Three Coulomb attractions of strengths 1, 1 and 2 between masses 1, 6 and 12

In the 3D continuum (ħ = 1), three particles with masses 1, 6 and 12 have
H = p₁²/2 + p₂²/12 + p₃²/24 − 1/r₁₂ − 1/r₁₃ − 2/r₂₃.
E is the bottom of the spectrum at zero total momentum.

Final and intermediate bounds are rounded outwards (lower ones down, upper ones up), with their coefficients rounded in the safe direction. Gaps come from the printed bounds.

1. Pairs. If the momentum k is conjugate to a separation r, then ak² − g/r is a hydrogen atom, so at least −g²/(4a). A sum of such terms is at least the sum of their minima. If each particle splits its kinetic energy equally among its pairs, they get a = 7/24, 13/48, 1/16, and E ≥ −(1/(7/24) + 1/(13/48) + 4/(1/16))/4 = −1618/91 ≥ −17.781.

2. Pairs at zero total momentum. Each of these momenta is conjugate to its pair's separation, and is squared using p₁ + p₂ + p₃ = 0:
k₁₂ = 0.97p₁ − 0.03p₂, k₁₂² = 0.97p₁² + 0.03p₂² − 0.0291p₃²
k₁₃ = p₁, k₁₃² = p₁²
k₂₃ = 0.6p₂ − 0.4p₃, k₂₃² = −0.24p₁² + 0.6p₂² + 0.4p₃²
The kinetic energy is at least 0.281k₁₂² + 0.257k₁₃² + 0.124k₂₃², term by term:
p₁²: 0.97·0.281 + 0.257 − 0.24·0.124 ≤ 1/2
p₂²: 0.03·0.281 + 0.6·0.124 ≤ 1/12
p₃²: −0.0291·0.281 + 0.4·0.124 ≤ 1/24
So E ≥ −(1/0.281 + 1/0.257 + 4/0.124)/4 ≥ −9.927.

3. Local energy. The positive ψ = exp(−6r₁₂/7 − 12r₁₃/13 − 8r₂₃) cancels every 1/r, and by Barta's inequality E is at least the least value of
Hψ/ψ = −3/7 − 6/13 − 8 − (72/91)·cos θ₁ − (8/7)·cos θ₂ − (8/13)·cos θ₃,
where θᵢ is the triangle's angle at i. With unit vectors eᵢ along the opposite sides, taken round the triangle, Σ wᵢ cos θᵢ = w₁w₂w₃(Σ 1/wᵢ² − |Σ eᵢ/wᵢ|²)/2. Dropping the square leaves ((8/7)·(72/91)/(8/13) + (8/7)·(8/13)/(72/91) + (72/91)·(8/13)/(8/7))/2 ≈ 1.3922. So E ≥ −10.283.

4. A trial state. Any state's mean energy bounds E from above. Put r₁₂ = x + y, r₁₃ = x + z, r₂₃ = y + z, with volume r₁₂r₁₃r₂₃ dx dy dz. For the weight exp(−αx − βy − γz), let Π = αβγ. In units of 1/Π³, the overlap (the integral of 1) is 2(α + β + γ)(αβ + αγ + βγ) − 4Π, and the integral of 1/r₁₂ is 2α²β² + (α + β + γ)Π. By parts, ψ = e^(−F) has ⟨p²⟩ = ⟨∇²F⟩/2. Take ψ = exp(−r₁₂/2 − r₁₃/2 − 9r₂₃/2).
ψ² has (α, β, γ) = (2, 10, 10), Π = 200 and overlap 2·22·140 − 4·200 = 5360. 1/r₁₂ gives 2·20² + 4400 = 5200, 1/r₁₃ gives 2·20² + 4400 = 5200 and 1/r₂₃ gives 2·100² + 4400 = 24400.
Then p₁² gives (1/2)·5200 + (1/2)·5200 = 5200, p₂² gives (1/2)·5200 + (9/2)·24400 = 112400 and p₃² gives (1/2)·5200 + (9/2)·24400 = 112400. The kinetic energy is (1/2)·5200 + (1/12)·112400 + (1/24)·112400 = 16650 and the net attraction is 5200 + 5200 + 2·24400 = 59200.
Multiplying the exponents by λ gives ⟨H⟩ ≤ 3.1064λ² − 11.044λ. At λ ≈ 1.778, E ≤ −11.044²/(4·3.1064) ≤ −9.816.

Result: −9.927 ≤ E ≤ −9.816. Relative to the trial state's total binding, 9.816, the gaps are 81.1% (equal shares), 1.1% (tuned shares) and 4.8% (local energy). A large basis gives −9.828 (uncertified), 0.099 above the lower bound and 0.012 below the upper.

Since ⟨k²⟩ ≥ ⟨1/r⟩², step 2 also shows that the true ground state has Σ a(⟨1/r⟩ − g/(2a))² ≤ 9.927 − 9.816 = 0.111. Hence
⟨1/r₁₂⟩ lies within √(0.111/0.281) of 1/(2·0.281), so between 1.15 and 2.41; the trial state has 1.72.
⟨1/r₁₃⟩ lies within √(0.111/0.257) of 1/(2·0.257), so between 1.28 and 2.61; the trial state has 1.72.
⟨1/r₂₃⟩ lies within √(0.111/0.124) of 2/(2·0.124), so between 7.11 and 9.02; the trial state has 8.09.

Second case. Three particles with masses 1, 6 and 12 have
H = p₁²/2 + p₂²/12 + p₃²/24 − 1/r₁₂ − 2/r₁₃ − 1/r₂₃.

1. Pairs. If each particle splits its kinetic energy equally among its pairs, they get a = 7/24, 13/48, 1/16, and E ≥ −(1/(7/24) + 4/(13/48) + 1/(1/16))/4 = −778/91 ≥ −8.550.

2. Pairs at zero total momentum.
k₁₂ = 0.8p₁ − p₂/5, k₁₂² = 0.8p₁² + p₂²/5 − 0.16p₃²
k₁₃ = 0.9p₁ − p₃/10, k₁₃² = 0.9p₁² − 0.09p₂² + p₃²/10
k₂₃ = 2p₂/3 − p₃/3, k₂₃² = −2p₁²/9 + 2p₂²/3 + p₃²/3
The kinetic energy is at least 0.217k₁₂² + 0.39k₁₃² + 0.112k₂₃², term by term:
p₁²: 0.8·0.217 + 0.9·0.39 − (2/9)·0.112 ≤ 1/2
p₂²: 0.2·0.217 − 0.09·0.39 + (2/3)·0.112 ≤ 1/12
p₃²: −0.16·0.217 + 0.1·0.39 + (1/3)·0.112 ≤ 1/24
So E ≥ −(1/0.217 + 4/0.39 + 1/0.112)/4 ≥ −5.949.

3. Local energy. The positive ψ = exp(−6r₁₂/7 − 24r₁₃/13 − 4r₂₃) cancels every 1/r, and by Barta's inequality E is at least the least value of
Hψ/ψ = −3/7 − 24/13 − 2 − (144/91)·cos θ₁ − (4/7)·cos θ₂ − (8/13)·cos θ₃,
where θᵢ is the triangle's angle at i. Dropping the square leaves ((144/91)·(8/13)/(4/7) + (144/91)·(4/7)/(8/13) + (8/13)·(4/7)/(144/91))/2 ≈ 1.6979. So E ≥ −5.973.

4. A trial state. Take ψ = exp(−r₁₂/2 − r₁₃ − 5r₂₃/2).
ψ² has (α, β, γ) = (3, 6, 7), Π = 126 and overlap 2·16·81 − 4·126 = 2088. 1/r₁₂ gives 2·18² + 2016 = 2664, 1/r₁₃ gives 2·21² + 2016 = 2898 and 1/r₂₃ gives 2·42² + 2016 = 5544.
Then p₁² gives (1/2)·2664 + 2898 = 4230, p₂² gives (1/2)·2664 + (5/2)·5544 = 15192 and p₃² gives 2898 + (5/2)·5544 = 16758. The kinetic energy is (1/2)·4230 + (1/12)·15192 + (1/24)·16758 = 16317/4 and the net attraction is 2664 + 2·2898 + 5544 = 14004.
Multiplying the exponents by λ gives ⟨H⟩ ≤ 1.9537λ² − 6.7068λ. At λ ≈ 1.716, E ≤ −6.7068²/(4·1.9537) ≤ −5.755.

Result: −5.949 ≤ E ≤ −5.755. Relative to the trial state's total binding, 5.755, the gaps are 48.6% (equal shares), 3.4% (tuned shares) and 3.8% (local energy). A large basis gives −5.763 (uncertified).

Since ⟨k²⟩ ≥ ⟨1/r⟩², step 2 also shows that the true ground state has Σ a(⟨1/r⟩ − g/(2a))² ≤ 5.949 − 5.755 = 0.194. Hence
⟨1/r₁₂⟩ lies within √(0.194/0.217) of 1/(2·0.217), so between 1.35 and 3.25; the trial state has 2.19.
⟨1/r₁₃⟩ lies within √(0.194/0.39) of 2/(2·0.39), so between 1.85 and 3.27; the trial state has 2.38.
⟨1/r₂₃⟩ lies within √(0.194/0.112) of 1/(2·0.112), so between 3.14 and 5.79; the trial state has 4.56.

Third case. Three particles with masses 1, 6 and 12 have
H = p₁²/2 + p₂²/12 + p₃²/24 − 1/r₁₂ − 2/r₁₃ − 2/r₂₃.

1. Pairs. If each particle splits its kinetic energy equally among its pairs, they get a = 7/24, 13/48, 1/16, and E ≥ −(1/(7/24) + 4/(13/48) + 4/(1/16))/4 = −1870/91 ≥ −20.55.

2. Pairs at zero total momentum.
k₁₂ = 0.93p₁ − 0.07p₂, k₁₂² = 0.93p₁² + 0.07p₂² − 0.0651p₃²
k₁₃ = 0.96p₁ − p₃/25, k₁₃² = 0.96p₁² − 0.0384p₂² + p₃²/25
k₂₃ = 2p₂/3 − p₃/3, k₂₃² = −2p₁²/9 + 2p₂²/3 + p₃²/3
The kinetic energy is at least 0.205k₁₂² + 0.35k₁₃² + 0.123k₂₃², term by term:
p₁²: 0.93·0.205 + 0.96·0.35 − (2/9)·0.123 ≤ 1/2
p₂²: 0.07·0.205 − 0.0384·0.35 + (2/3)·0.123 ≤ 1/12
p₃²: −0.0651·0.205 + 0.04·0.35 + (1/3)·0.123 ≤ 1/24
So E ≥ −(1/0.205 + 4/0.35 + 4/0.123)/4 = −10510/861 ≥ −12.21.

3. Local energy. The positive ψ = exp(−6r₁₂/7 − 24r₁₃/13 − 8r₂₃) cancels every 1/r, and by Barta's inequality E is at least the least value of
Hψ/ψ = −3/7 − 24/13 − 8 − (144/91)·cos θ₁ − (8/7)·cos θ₂ − (16/13)·cos θ₃,
where θᵢ is the triangle's angle at i. Dropping the square leaves ((144/91)·(16/13)/(8/7) + (144/91)·(8/7)/(16/13) + (16/13)·(8/7)/(144/91))/2 ≈ 2.0312. So E ≥ −12.31.

4. A trial state. Take ψ = exp(−r₁₂/2 − r₁₃ − 9r₂₃/2).
ψ² has (α, β, γ) = (3, 10, 11), Π = 330 and overlap 2·24·173 − 4·330 = 6984. 1/r₁₂ gives 2·30² + 7920 = 9720, 1/r₁₃ gives 2·33² + 7920 = 10098 and 1/r₂₃ gives 2·110² + 7920 = 32120.
Then p₁² gives (1/2)·9720 + 10098 = 14958, p₂² gives (1/2)·9720 + (9/2)·32120 = 149400 and p₃² gives 10098 + (9/2)·32120 = 154638. The kinetic energy is (1/2)·14958 + (1/12)·149400 + (1/24)·154638 = 105489/4 and the net attraction is 9720 + 2·10098 + 2·32120 = 94156.
Multiplying the exponents by λ gives ⟨H⟩ ≤ 3.7761λ² − 13.481λ. At λ ≈ 1.785, E ≤ −13.481²/(4·3.7761) ≤ −12.03.

Result: −12.21 ≤ E ≤ −12.03. Relative to the trial state's total binding, 12.03, the gaps are 70.8% (equal shares), 1.5% (tuned shares) and 2.3% (local energy). A large basis gives −12.04 (uncertified).

Since ⟨k²⟩ ≥ ⟨1/r⟩², step 2 also shows that the true ground state has Σ a(⟨1/r⟩ − g/(2a))² ≤ 12.21 − 12.03 = 0.18. Hence
⟨1/r₁₂⟩ lies within √(0.18/0.205) of 1/(2·0.205), so between 1.50 and 3.38; the trial state has 2.48.
⟨1/r₁₃⟩ lies within √(0.18/0.35) of 2/(2·0.35), so between 2.14 and 3.58; the trial state has 2.58.
⟨1/r₂₃⟩ lies within √(0.18/0.123) of 2/(2·0.123), so between 6.92 and 9.34; the trial state has 8.21.